Ternary alloy on the pyrochlore lattice: how to share the energy among clusters

The infinite pyrochlore lattice has sites (0,0,0), (1,1,0), (1,0,1), (0,1,1), repeated with periods (2,2,0), (2,0,2) and (0,2,2), with metric R² = x² + y² + z². Each site holds an atom X, Y or Z. An X or Y has the energy −μ, and a pair of them has V, labelled by its symmetry class and species. Z has no energy.

class | R² | example | pairs per site
1 | 2 | (0,0,0) to (1,1,0) | 3
2 | 6 | (0,0,0) to (2,−1,1) | 6

Bound the ground-state energy per site, E₀, for (V₁_XX, V₁_YY, V₁_XY, V₂_XX, V₂_YY, V₂_XY, μ_X, μ_Y) = (3, 1, 1, −1, 1, 1, 5, 3), (4, 1, −2, 2, 2, 3, 17, 20) and (4, 3, 1, −1, 1, −1, 10, 3).

With θ and P the fractions of sites and of ordered pairs that hold those species, the energy per site is E = 3V₁_XX P₁_XX + 3V₁_YY P₁_YY + 6V₁_XY P₁_XY + 6V₂_XX P₂_XX + 6V₂_YY P₂_YY + 12V₂_XY P₂_XY − μ_X θ_X − μ_Y θ_Y. If a cluster's energy ε averages to E over its symmetry images, then E₀ ≥ min ε. Equal shares divide each coefficient by the number of such terms in the cluster. Optimized shares, from a linear program, move weight between terms that are congruent under the lattice's symmetries. Consistent marginals also allow differences of congruent products that are not in H, which average to zero too. Every bound is checked exactly on all states. The clusters need not be nested, and a site's letter also stands for its value.

sites | cluster | terms in θ_X, θ_Y, P₁_XX, P₁_YY, P₁_XY, P₂_XX, P₂_YY, P₂_XY | states up to symmetry
4 | a (−1,−1,0), b (2,2,0), c (1,0,1), d (0,1,1) | 4, 4, 1, 1, 2, 4, 4, 8 | 36
6 | a (1,1,0), b (2,2,0), c (1,0,1), d (3,2,1), e (2,0,2), f (3,1,2) | 6, 6, 6, 6, 12, 6, 6, 12 | 92
7 | a (2,1,−1), b (1,2,−1), c (0,0,0), d (1,1,0), e (2,2,0), f (1,0,1), g (0,1,1) | 7, 7, 12, 12, 24, 6, 6, 12 | 276
8 | a (−1,−1,0), b (0,0,0), c (1,1,0), d (2,2,0), e (2,−1,1), f (1,0,1), g (0,1,1), k (−1,2,1) | 8, 8, 10, 10, 20, 8, 8, 16 | 1035

The 4-site cluster can be checked by hand. The table below lists its states up to symmetry, with their sums of the terms in θ_X, θ_Y, P₁_XX, P₁_YY, P₁_XY, P₂_XX, P₂_YY, P₂_XY, and their energies.
For (3, 1, 1, −1, 1, 1, 5, 3), equal shares for (θ_X, θ_Y, P₁_XX, P₁_YY, P₁_XY, P₂_XX, P₂_YY, P₂_XY) are (−5/4, −3/4, 9, 3, 3, −3/2, 3/2, 3/2), which gives ε₁ ≥ −27/4. Adding −(11/4)(cˣ + dˣ) + (11/4)(aˣ + bˣ) (aˣ is 1 if a holds X, and otherwise 0), which averages to 0, gives ε₁′ ≥ −4.
For (4, 1, −2, 2, 2, 3, 17, 20), equal shares are (−17/4, −5, 12, 3, −6, 3, 3, 9/2), which gives ε₂ ≥ −61/4. Adding (15/8)(cˣ + dˣ) − (15/8)(aˣ + bˣ) + (9/8)(cʸ + dʸ) − (9/8)(aʸ + bʸ), which averages to 0, gives ε₂′ ≥ −49/4.
For (4, 3, 1, −1, 1, −1, 10, 3), equal shares are (−5/2, −3/4, 12, 9, 3, −3/2, 3/2, −3/2), which gives ε₃ ≥ −45/4. Adding −(17/6)(cˣ + dˣ) + (17/6)(aˣ + bˣ) − (35/12)(cʸ + dʸ) + (35/12)(aʸ + bʸ) + (11/6)(aˣcʸ + aˣdʸ + bˣcʸ + bˣdʸ) − (11/6)(aʸcˣ + aʸdˣ + bʸcˣ + bʸdˣ), which averages to 0, gives ε₃′ ≥ −23/3.

abcd | sums of its terms | 4ε₁ | 4ε₁′ | 4ε₂ | 8ε₂′ | 4ε₃ | 6ε₃′
ZZZZ | 0, 0, 0, 0, 0, 0, 0, 0 | 0 | 0 | 0 | 0 | 0 | 0
ZZZX | 1, 0, 0, 0, 0, 0, 0, 0 | −5 | −16 | −17 | −19 | −10 | −32
ZZZY | 0, 1, 0, 0, 0, 0, 0, 0 | −3 | −3 | −20 | −31 | −3 | −22
ZZXX | 2, 0, 1, 0, 0, 0, 0, 0 | 26 | 4 | 14 | 58 | 28 | 8
ZZXY | 1, 1, 0, 0, 1, 0, 0, 0 | 4 | −7 | −61 | −98 | −1 | −36
ZZYY | 0, 2, 0, 1, 0, 0, 0, 0 | 6 | 6 | −28 | −38 | 30 | 10
ZXZZ | 1, 0, 0, 0, 0, 0, 0, 0 | −5 | 6 | −17 | −49 | −10 | 2
ZXZX | 2, 0, 0, 0, 0, 1, 0, 0 | −16 | −16 | −22 | −44 | −26 | −39
ZXZY | 1, 1, 0, 0, 0, 0, 0, 1 | −2 | 9 | −19 | −44 | −19 | −18
ZXXX | 3, 0, 1, 0, 0, 2, 0, 0 | 9 | −2 | 21 | 57 | 6 | −8
ZXXY | 2, 1, 0, 0, 1, 1, 0, 1 | −1 | −1 | −48 | −87 | −23 | −41
ZXYY | 1, 2, 0, 1, 0, 0, 0, 2 | 13 | 24 | −9 | −15 | 8 | 16
ZYZZ | 0, 1, 0, 0, 0, 0, 0, 0 | −3 | −3 | −20 | −49 | −3 | 13
ZYZX | 1, 1, 0, 0, 0, 0, 0, 1 | −2 | −13 | −19 | −32 | −19 | −39
ZYZY | 0, 2, 0, 0, 0, 0, 1, 0 | 0 | 0 | −28 | −56 | 0 | 0
ZYXX | 2, 1, 1, 0, 0, 0, 0, 2 | 35 | 13 | 30 | 81 | 13 | −19
ZYXY | 1, 2, 0, 0, 1, 0, 1, 1 | 13 | 2 | −51 | −87 | −4 | −34
ZYYY | 0, 3, 0, 1, 0, 0, 2, 0 | 15 | 15 | −24 | −39 | 39 | 41
XXZZ | 2, 0, 0, 0, 0, 0, 0, 0 | −10 | 12 | −34 | −98 | −20 | 4
XXZX | 3, 0, 0, 0, 0, 2, 0, 0 | −27 | −16 | −27 | −69 | −42 | −46
XXZY | 2, 1, 0, 0, 0, 0, 0, 2 | −1 | 21 | −18 | −57 | −35 | −14
XXXX | 4, 0, 1, 0, 0, 4, 0, 0 | −8 | −8 | 28 | 56 | −16 | −24
XXXY | 3, 1, 0, 0, 1, 2, 0, 2 | −6 | 5 | −35 | −76 | −45 | −46
XXYY | 2, 2, 0, 1, 0, 0, 0, 4 | 20 | 42 | 10 | 8 | −14 | 22
XYZZ | 1, 1, 0, 0, 0, 0, 0, 0 | −8 | 3 | −37 | −98 | −13 | 15
XYZX | 2, 1, 0, 0, 0, 1, 0, 1 | −13 | −13 | −24 | −57 | −35 | −46
XYZY | 1, 2, 0, 0, 0, 0, 1, 1 | 1 | 12 | −27 | −69 | −16 | 4
XYXX | 3, 1, 1, 0, 0, 2, 0, 2 | 18 | 7 | 37 | 80 | −9 | −35
XYXY | 2, 2, 0, 0, 1, 1, 1, 2 | 8 | 8 | −38 | −76 | −26 | −39
XYYY | 1, 3, 0, 1, 0, 0, 2, 2 | 22 | 33 | −5 | −16 | 17 | 47
YYZZ | 0, 2, 0, 0, 0, 0, 0, 0 | −6 | −6 | −40 | −98 | −6 | 26
YYZX | 1, 2, 0, 0, 0, 0, 0, 2 | 1 | −10 | −21 | −45 | −28 | −46
YYZY | 0, 3, 0, 0, 0, 0, 2, 0 | 3 | 3 | −36 | −81 | 3 | 22
YYXX | 2, 2, 1, 0, 0, 0, 0, 4 | 44 | 22 | 46 | 104 | −2 | −46
YYXY | 1, 3, 0, 0, 1, 0, 2, 2 | 22 | 11 | −41 | −76 | −7 | −32
YYYY | 0, 4, 0, 1, 0, 0, 4, 0 | 24 | 24 | −20 | −40 | 48 | 72

For (3, 1, 1, −1, 1, 1, 5, 3), take species Z at (0,0,0), (3,2,1), (1,3,2), (2,1,3); otherwise species X, with periods (4,0,0), (0,4,0), (0,0,4) (16-site cell). Its moments (θ_X, θ_Y, P₁_XX, P₁_YY, P₁_XY, P₂_XX, P₂_YY, P₂_XY) are (3/4, 0, 1/2, 0, 0, 5/8, 0, 0), so E₀ ≤ −3. The table gives a lowest state of each cluster under equal shares, and its lower bounds. Gaps, in brackets, are relative to the ordering energy (a uniformly random configuration’s energy minus this one’s), 2/3 + 3 = 11/3. Consistent marginals gain nothing over optimized shares on these clusters. An entry “same” repeats the bound to its left.

sites | lowest state | equal | optimized
4 | XXZX | −27/4 (102%) | −4 (27%)
6 | ZXXZZX | −11/2 (68%) | same
7 | XXXZXXX | −81/14 (76%) | −3
8 | XZZXYXXY | −19/4 (48%) | −3

So E₀ = −3. On 4 sites equal shares pick XXZX, which, averaged over the cluster's symmetries, gives ⟨aˣ⟩ = 1 but ⟨cˣ⟩ = 1/2, although these are congruent.

For (4, 1, −2, 2, 2, 3, 17, 20), take species X at (0,0,0), (5,0,1), (1,3,2), (2,1,3); species Y at (4,0,0), (1,1,0), (1,0,1), (4,1,1), (2,0,2), (3,1,2), (1,2,3), (0,3,3); otherwise species Z, with periods (0,4,0), (4,2,2), (−2,2,4) (20-site cell). Its moments are (1/5, 2/5, 0, 2/15, 2/15, 1/15, 1/6, 1/60), so E₀ ≤ −46/5. Gaps, in brackets, are relative to the ordering energy, −16/3 + 46/5 = 58/15. Consistent marginals gain nothing over optimized shares on these clusters.

sites | lowest state | equal | optimized
4 | ZZXY | −61/4 (156%) | −49/4 (79%)
6 | XYYXXY | −25/2 (85%) | same
7 | ZZXYZYY | −47/4 (66%) | −51/5 (26%)
8 | ZZZZXYXY | −221/20 (48%) | −51/5 (26%)

So −51/5 ≤ E₀ ≤ −46/5.

For (4, 3, 1, −1, 1, −1, 10, 3), take species Y where x + y + z ≡ 0 mod 4; otherwise species X (4-site cell). Its moments are (3/4, 1/4, 1/2, 0, 1/4, 1/2, 0, 1/4), so E₀ ≤ −27/4. Gaps, in brackets, are relative to the ordering energy, −8/3 + 27/4 = 49/12. Consistent marginals gain nothing over optimized shares on these clusters.

sites | lowest state | equal | optimized
4 | XXXY | −45/4 (110%) | −23/3 (22%)
6 | ZXXZZX | −8 (31%) | same
7 | XXYZYXX | −67/7 (69%) | −27/4
8 | XZXXXYYX | −41/5 (36%) | −27/4

So E₀ = −27/4. On 4 sites equal shares pick XXXY, which gives ⟨aʸcˣ⟩ = 0 but ⟨aˣcʸ⟩ = 1/2.

The linear programs for the two largest clusters took 0.1 s on 7 sites and 0.3 s on 8 sites.